Two spin-½ fermions in a harmonic trap with a dimple, in one dimension

Two spin-½ fermions (ħ = m = 1) move in the continuum on the whole line, in the potential v(x) = 0.125x² − 2 exp(−x²). They have the softened dipolar repulsion w(r) = 1/(r² + 1)^(3/2). E is the lowest singlet, and E′ the lowest triplet.

Bounds, including those on v, orbital energies and Onsager's cost, are rounded outwards (lower ones down, upper ones up). Tabulated gaps and the percentage recovered come from the printed numbers.

Cutting the line at ±6 with Neumann conditions can only lower E, and v ≥ 4.499 outside. With one or two particles out there, their repulsion dropped and the rest bounded as below, the energy is at least −1.140 + 4.499 = 3.359 or 2 × 4.499 = 8.998. So a lower bound for |x| < 6 holds on the whole line, up to 3.359.

Inside the cuts, orbitals 1 to 5 have energies of at least −1.140, 0.205, 0.941, 1.467, 2.003. Dropping w gives E ≥ −2 × 1.140 = −2.280.

Onsager: w is positive definite, so the two particles with countercharges 0.9 and 0.9 at −0.5 and 0.5 have energy ≥ 0, self-terms included. In place of their repulsion, v gains 0.9w(|x + 0.5|) + 0.9w(|x − 0.5|), at a cost of ½(2 + 0.9² + 0.9²)w(0) + 0.81w(1) ≤ 2.097. The new levels inside the cuts give E ≥ −2 × 0.022 − 2.097 = −2.141, recovering 23% of w's effect (about 0.597).

A preliminary trial state gives E ≤ −1.68. Bazley's inequality w ≥ P[P(w + c)⁻¹P]⁻¹P − c holds for any projection P and shift c > 0. If P keeps the orbital products with energy under the cutoff −1.68 + c, all others stay at or above −1.68, and a finite matrix gives the bound. For the orbitals (1,1) alone, ⟨w⟩ ≈ 0.625 would become 1/0.6377 − 1 ≈ 0.568 at c = 1. The cutoff −0.68 keeps (1,1) and (1,2), where 1/(w + 1) ≈ [[0.638, 0], [0, 0.687]]. From unrounded entries and orbital energies, H becomes [[−1.7105, 0], [0, −0.4788]], which gives −1.711. The best trial state's main configurations in the first eight orbitals have these uncertified weights.
orbitals | energy | in that matrix's lowest state | in the best trial state
(1,1) | −2 × 1.140 = −2.280 | 1.0000 | 0.9876
(1,3) | −1.140 + 0.941 = −0.199 | left out | 0.0070
(2,2) | 2 × 0.205 = 0.410 | left out | 0.0034
(1,5) | −1.140 + 2.003 = 0.863 | left out | 0.0008
(2,4) | 0.205 + 1.467 = 1.672 | left out | 0.0005
all others | – | under 0.0005 | 0.0007

Rayleigh–Ritz with walls at ±6 gives upper bounds, and gaps are relative to w's effect, 0.597.
c | cutoff | Neumann states | lower | upper | gap | time
1 | −0.68 | 2 | −1.711 | −1.653 | 9.7% | 30 ms
3 | 1.32 | 7 | −1.6858 | −1.6771 | 1.5% | 40 ms
5 | 3.32 | 20 | −1.6835 | −1.6812 | 0.39% | 30 ms
10 | 8.32 | 76 | −1.68282 | −1.68254 | 0.047% | 30 ms
30 | 28.32 | 320 | −1.6827560 | −1.6827531 | 0.00049% | 0.11 s
At the fixed cutoff 8.32, c = 0.5 gives −1.685715, c = 5 gives −1.683064, c = 10 gives −1.682818 and c = 11 gives only the omitted states' 8.32 − 11 = −2.68. Altogether −1.6827560 ≤ E ≤ −1.6827531. Even without w, the enclosures of the orbital energies would leave a gap of 1.0×10⁻⁶.

The same method encloses the other state.
state | bound without w (inside the cuts) | main orbitals and weight | lower | upper | minus E
lowest triplet | −0.935 | (1,2), 99% | −0.6973822 | −0.6973793 | [0.9853709, 0.9853767]

Other repulsions give:
w | E | E′ − E
0.1/(r² + 1)^(3/2) | [−2.21636, −2.21635] | [1.30747, 1.30749]
0.25/(r² + 1)^(3/2) | [−2.12404, −2.12403] | [1.25206, 1.25208]
0.5/(r² + 1)^(3/2) | [−1.97304, −1.97302] | [1.16108, 1.16111]
1.5/(r² + 1)^(3/2) | [−1.41020, −1.41019] | [0.82019, 0.82021]